Ground state of a quantum graph with one independent loop and eight Dirichlet ends

The wires are AB, AF, BC, CD, CE, DF, EG, GH, HI, IJ, AO, BO, DO, EO, FO, GO, HO, IO of length 1. On each, the Hamiltonian is −d²/dx². At an end marked O, ψ = 0. At the vertices A to J, ψ is continuous and its outgoing slopes add up to zero. Bound the lowest level λ₁.

Bounds are rounded outwards (lower ones down, upper ones up), and the tabulated energies are rounded up. Gaps come from the printed bounds.

The total length is 18, and cutting IJ would isolate a part from O, so rearrangement onto an interval with one free end gives λ₁ ≥ π²/1296 ≥ 0.00761.

The torsion function w solves −w″ = 1. Its vertex values, named after the vertices, obey Σ(own − neighbour's)/ℓ = Σℓ/2, summed over a vertex's wires, of lengths ℓ:

6A − 2B − 2F = 3
−2A + 6B − 2C = 3
−2B + 6C − 2D − 2E = 3
−2C + 6D − 2F = 3
−2C + 6E − 2G = 3
−2A − 2D + 6F = 3
−2E + 6G − 2H = 3
−2G + 6H − 2I = 3
−2H + 6I − 2J = 3
−2I + 2J = 1

So (A, B, C, D, E, F, G, H, I, J) = (10, 11, 14, 11, 11, 10, 10, 10, 11, 14)/6.

wire | ℓ | w, with x from the first end | maximum | ∫w | ∫w²
AB | 1 | 5/3 + 2x/3 − x²/2 | 17/9 at x = 2/3 | 11/6 | 3.365
AF | 1 | 5/3 + x/2 − x²/2 | 43/24 at x = 1/2 | 7/4 | 3.064
BC | 1 | 11/6 + x − x²/2 | 7/3 at C | 13/6 | 4.717
CD | 1 | 7/3 − x²/2 | 7/3 at C | 13/6 | 4.717
CE | 1 | 7/3 − x²/2 | 7/3 at C | 13/6 | 4.717
DF | 1 | 11/6 + x/3 − x²/2 | 17/9 at x = 1/3 | 11/6 | 3.365
EG | 1 | 11/6 + x/3 − x²/2 | 17/9 at x = 1/3 | 11/6 | 3.365
GH | 1 | 5/3 + x/2 − x²/2 | 43/24 at x = 1/2 | 7/4 | 3.064
HI | 1 | 5/3 + 2x/3 − x²/2 | 17/9 at x = 2/3 | 11/6 | 3.365
IJ | 1 | 11/6 + x − x²/2 | 7/3 at J | 13/6 | 4.717
AO | 1 | 5/3 − 7x/6 − x²/2 | 5/3 at A | 11/12 | 1.073
BO | 1 | 11/6 − 4x/3 − x²/2 | 11/6 at B | 1 | 1.281
DO | 1 | 11/6 − 4x/3 − x²/2 | 11/6 at D | 1 | 1.281
EO | 1 | 11/6 − 4x/3 − x²/2 | 11/6 at E | 1 | 1.281
FO | 1 | 5/3 − 7x/6 − x²/2 | 5/3 at F | 11/12 | 1.073
GO | 1 | 5/3 − 7x/6 − x²/2 | 5/3 at G | 11/12 | 1.073
HO | 1 | 5/3 − 7x/6 − x²/2 | 5/3 at H | 11/12 | 1.073
IO | 1 | 11/6 − 4x/3 − x²/2 | 11/6 at I | 1 | 1.281

For a positive function, the least value of −w″/w is a lower bound (Barta), so λ₁ ≥ 1/max w ≥ 0.4285. As a trial state, w gives λ₁ ≤ ∫w/∫w² ≈ 27.167/47.872, at most 0.5675.

Grounding one more vertex (ψ = 0 there) gives a lowest level of at most λ₂. The new torsion function peaks at 2.322 for A, 2.308 for B, 77/34 for C, 2.308 for D, 57/26 for E, 2.322 for F, 2.052 for G, 2.222 for H, 2.286 for I and 2.310 for J. With G grounded it has A = 45/28, B = 12/7, C = 57/28, D = 12/7, E = 33/28, F = 45/28, H = 1, I = 3/2, J = 2 and peaks on BC and on CD, so Barta gives λ₂ ≥ 0.487.

With more digits, the energy of w is 27.16667/47.87222 ≈ 0.567483, and its variance is 18/47.87222 − 0.567483² ≈ 0.05396. Temple's inequality needs λ₂ above that energy, so 0.487 is of no use with w. Each further step solves −v″ = w and replaces w by v. The table gives its energy and variance, and Temple's bound both with λ₂ ≥ 0.487 and with λ₂ ≥ 0.664, which an exact count of levels proves.

step | upper | variance | lower, with 0.487 | with 0.664 | smaller gap/upper | time so far
1 | 0.5675 | 0.05396 | no bound | 0.0083 | 99% | <1 ms
2 | 0.56028 | 0.000621 | no bound | 0.5542 | 1.1% | 2 ms
3 | 0.559884 | 5.2×10⁻⁵ | no bound | 0.55938 | 0.090% | 4 ms
4 | 0.5598461 | 5.1×10⁻⁶ | no bound | 0.559797 | 0.0088% | 6 ms